The 4pσ level of FH⁹⁺ at R = 5 bohr

An electron in ℝ³ has H = −½Δ − 9/r_A − 1/r_B in atomic units, with A and B fixed 5 apart. In ξ = (r_A+r_B)/5 and η = (r_B−r_A)/5, 4pσ has axial angular momentum m = 0, 2 nodes in ξ and one node in η. We enclose the 4pσ eigenvalue E.

Bounds are rounded outwards (lower ones down, upper ones up). Gaps and percentages come from the printed numbers, unless stated otherwise.

At R = 0 the level is the 4p state of charge 10, at −25/8. 3sσ and 4pσ never cross, so at large R they end at −9/2 (n = 3 on A) and −81/32 (n = 4 on A), 4pσ with parabolic numbers n₁ = 2, n₂ = 1. The multipole series −81/32 − 1/R + 2/(3R²) + 8/(9R³) estimates −2.6975, without proof.

With E = −(2/25)p², 2r_Ar_B(H−E) splits into
X = −∂(ξ²−1)∂ + p²(ξ²−1) − 50ξ on ξ > 1 and Y = −∂(1−η²)∂ + p²(1−η²) − 40η on |η| < 1.
Let α be X's third eigenvalue, and β Y's second. Both grow with p, and they cancel at the p of 4pσ. So any p and λ with α ≥ λ ≥ −β prove E ≥ −(2/25)p², and the reverse inequalities prove the reverse.

For a lower bound take p = 5.85 and λ = 0.3, and put ν = 50/2p = 500/117 and x = 11.7(ξ−1). Expand in Laguerre functions, f = e^(−x/2) Σ cₖLₖ(x). X is the diagonal 23.4(k+1/2) − ν(ν−1) − 50, plus D†D with D = x d/dx + x/2 − 383/117. D†D is a sum of squares that link neighbouring k. Dropping the squares that reach k ≥ 4 can only lower X − 0.3. It leaves a diagonal tail ≥ 41.0 and this form, exact in the proof and rounded here:
−52.59c₀² − 29.19c₁² − 5.789c₂² + 17.61c₃² + (3.274c₀ + c₁)² + (2.274c₁ + 2c₂)² + (1.274c₂ + 3c₃)².
Gaussian elimination, here and below on the exact form, gives the pivots −41.9 (c₀), −22.8 (c₁), 0.741 (c₂), 6.90 (c₃). Each negative one counts an eigenvalue under λ, and with 2 negative pivots, α ≥ 0.3.

On series Σ (2l+1)uₗPₗ(η) of Legendre polynomials, Y + 0.3 has the form Σ [(2l+1)(l²+l−39.7)uₗ² + 40(l+1)(uₗ−uₗ₊₁)² + 34.2225(l+1)(l+2)(uₗ−uₗ₊₂)²/(2l+3)]. Dropping the squares that reach l ≥ 9 leaves a tail ≥ 50.3 and this symmetric 9×9 band matrix:
l | diagonal | to l+1 | to l+2 | pivot
0 | 23.12 | −40 | −22.82 | 23.1
1 | 47.97 | −80 | −41.07 | −21.3
2 | 113.0 | −120 | −58.67 | 762
3 | 203.2 | −160 | −76.05 | 266
4 | 334.7 | −200 | −93.33 | 244
5 | 519.9 | −240 | −110.6 | 256
6 | 771.0 | −280 | −127.8 | 302
7 | 955.1 | −320 | – | 312
8 | 996.9 | – | – | 143
With one negative pivot, β ≥ −0.3 and E ≥ −(2/25)(5.85)² ≥ −2.738.

For an upper bound keep every square, but set the coefficients with k ≥ 4 or l ≥ 9 to zero, which can only raise α and β. At p = 5.8, λ = −0.1 and ν = 125/29, X + 0.1 gives
−52.57c₀² − 29.37c₁² − 6.169c₂² + 17.03c₃² + (3.310c₀ + c₁)² + (2.310c₁ + 2c₂)² + (1.310c₂ + 3c₃)² + (0.3103c₃)²,
with pivots −41.6 (c₀), −22.8 (c₁), 0.486 (c₂), −5.67 (c₃), so α < −0.1. Y − 0.1 gives Σ [(2l+1)(l²+l−40.1)uₗ² + 40(l+1)(uₗ−uₗ₊₁)² + 33.64(l+1)(l+2)(uₗ−uₗ₊₂)²/(2l+3)]:
l | diagonal | to l+1 | to l+2 | pivot
0 | 22.33 | −40 | −22.43 | 22.3
1 | 46.07 | −80 | −40.37 | −25.6
2 | 109.6 | −120 | −57.67 | 651
3 | 198.4 | −160 | −74.76 | 255
4 | 328.5 | −200 | −91.75 | 230
5 | 512.3 | −240 | −108.7 | 230
6 | 762.0 | −280 | −125.6 | 229
7 | 1090 | −320 | – | 194
8 | 1507 | – | – | −182
With 2 negative pivots, β < 0.1 and E < −2.691.

Keeping N Laguerre and L Legendre terms, and tuning p, gives these bounds on E. The spreads are the distances between the two bounds on α, and on β, at the true p.
N | L | α spread | β spread | lower | upper | gap/(−E) | time
0 | 0 | – | – | −6.86 | none | – | 6 ms
4 | 3 | 0.002 | 60 | −5.18 | −1.58 | 133% | 8 ms
4 | 5 | 0.002 | 19 | −3.46 | −2.30 | 43% | 8 ms
4 | 7 | 0.002 | 5 | −2.94 | −2.63 | 11% | 7 ms
4 | 9 | 0.002 | 0.5 | −2.722 | −2.697 | 0.93% | 7 ms
4 | 11 | 0.002 | 0.01 | −2.70211 | −2.70146 | 0.024% | 7 ms
5 | 13 | 5×10⁻⁶ | 0.0001 | −2.7015589 | −2.7015532 | 0.00021% | 9 ms
5 | 15 | 5×10⁻⁶ | 5×10⁻⁷ | −2.70155394 | −2.70155366 | 1.0×10⁻⁵% | 10 ms
The first row, with no squares, solves 10p + 25/p − 625/p² = 88. With long cuts but one whole group of squares omitted, the bound is −4.90 without 40(1−η) (81% too low), −3.87 without p²(1−η²) (43% too low) and −3.00 without D†D (11% too low). The estimate −2.6975 was 0.15% too high.

Uncertified, the eigenfunctions of X and Y for 4pσ have ⟨ξ⟩ = 1.433, ⟨ξ²⟩ = 2.175, ⟨η⟩ = 0.769 and ⟨η²⟩ = 0.618. So ⟨1/r_A⟩ = (2/5)(1.433 + 0.769)/(2.175 − 0.618) = 0.566, ⟨1/r_B⟩ = (2/5)(1.433 − 0.769)/(2.175 − 0.618) = 0.171. Their unrounded values give ⟨−½Δ⟩ = 2.56 and, by the virial theorem, dE/dR = 0.028.

Changing the number of η nodes from 1, cuts that reach a gap of 0.01% before rounding give:
level | ξ, η nodes | p | N | L | E
3sσ | 2, 0 | 7.6 | 4 | 11 | [−4.6665, −4.6662]
4pσ | 2, 1 | 5.8 | 4 | 12 | [−2.7017, −2.7015]
5dσ | 2, 2 | 4.7 | 5 | 12 | [−1.7992, −1.7989]
6fσ | 2, 3 | 4.1 | 6 | 13 | [−1.3174, −1.3173]
7gσ | 2, 4 | 3.6 | 6 | 13 | [−1.0413, −1.0412]